Is there a bond in the 5fπ state of NeH¹⁰⁺?

An electron in ℝ³ has H = −½Δ − 10/r_A − 1/r_B in atomic units, with A and B fixed R apart. In ξ = (r_A+r_B)/R and η = (r_B−r_A)/R, the level that becomes 5f in the united atom, 5fπ, has axial angular momentum m = 1, one node in ξ and 2 nodes in η. With its energy E(R), does W = E + 10/R have a well, or dip under its limit at infinite R?

Bounds are rounded outwards (lower ones down, upper ones up), with distances after "good to" rounded up. The percentage and the limit on t come from the printed numbers, and are rounded down.

3pπ, 4dπ and 5fπ never cross, so at large R they end at −50/9 (n = 3 on A), −25/8 (n = 4 on A) and −2 (n = 5 on A), 5fπ with parabolic numbers n₁ = 1, n₂ = 2. There W ≈ −2 + 9/R − 3/(4R²) + 9/(4R³) (uncertified), which repels at long range through the charges 1 and 9 of the fragments.

With E = −2p²/R², 2r_Ar_B(H−E) is the sum of X = −∂(ξ²−1)∂ + 1/(ξ²−1) + p²(ξ²−1) − 11Rξ on ξ > 1 and Y = −∂(1−η²)∂ + 1/(1−η²) + p²(1−η²) − 9Rη on |η| < 1. X's second eigenvalue α and Y's third β grow with p and cancel at the level, so 5fπ lies above a trial energy exactly when α + β > 0 there. On Laguerre and Legendre series, X and Y are diagonal plus a sum of squares. Dropping the squares beyond a cut gives exact floors under α and β, and zeroing the coefficients beyond it gives ceilings. At R = 31.2, cuts at N Laguerre and L Legendre terms give:
N | L | W ≥ | W ≤ | above −2?
3 | 14 | −3.824 | −1.268 | undecided
3 | 16 | −3.109 | −1.451 | undecided
3 | 18 | −1.959 | −1.584 | yes
3 | 20 | −1.893 | −1.664 | yes
3 | 23 | −1.736 | −1.706 | yes
3 | 26 | −1.714 | −1.711 | yes

By the virial theorem the product RE falls as R grows, with slope −⟨−½Δ⟩. So a floor under E at R keeps W ≥ −2 inwards as far as (RE + 10)/(−2). From R = 40:
E(40) ≥ −2.03, so RW ≥ 40×(−2.03) + 10 = −71.2, good to 35.6.
E(35.6) ≥ −2.03, so RW ≥ 35.6×(−2.03) + 10 = −62.268, good to 31.2.
E(31.2) ≥ −2.04, so RW ≥ 31.2×(−2.04) + 10 = −53.648, good to 26.9.
E(26.9) ≥ −2.04, so RW ≥ 26.9×(−2.04) + 10 = −44.876, good to 22.5.
E(22.5) ≥ −2.05, so RW ≥ 22.5×(−2.05) + 10 = −36.125, good to 18.1.
E(18.1) ≥ −2.06, so RW ≥ 18.1×(−2.06) + 10 = −27.286, good to 13.7.
E(13.7) ≥ −2.08, so RW ≥ 13.7×(−2.08) + 10 = −18.496, good to 9.3.
E(9.3) ≥ −2.12, so RW ≥ 9.3×(−2.12) + 10 = −9.716, good to 4.9.
E(4.9) ≥ −2.22, so RW ≥ 4.9×(−2.22) + 10 = −0.878, good to 0.5.
E(0.5) ≥ −2.44, so RW ≥ 0.5×(−2.44) + 10 = 8.78, which isn't negative.
These 10 steps (80 ms) prove W ≥ −2 for all R ≤ 40. They exclude neither a well above −2 nor one beyond 40. The 9/R alone would allow steps of 9/2 ≈ 4.5; the first is 4.4, and the shortest but the last 4.3.

At R = 31.2, E ≤ −2.0327 lies at least 0.0327 under −2, which is at least 10.2% of the repulsion 10/31.2. Multiplying both charges by t and dividing R by t multiplies E by t² and the repulsion by t³, so 5fπ would dip under its limit for t < 0.102.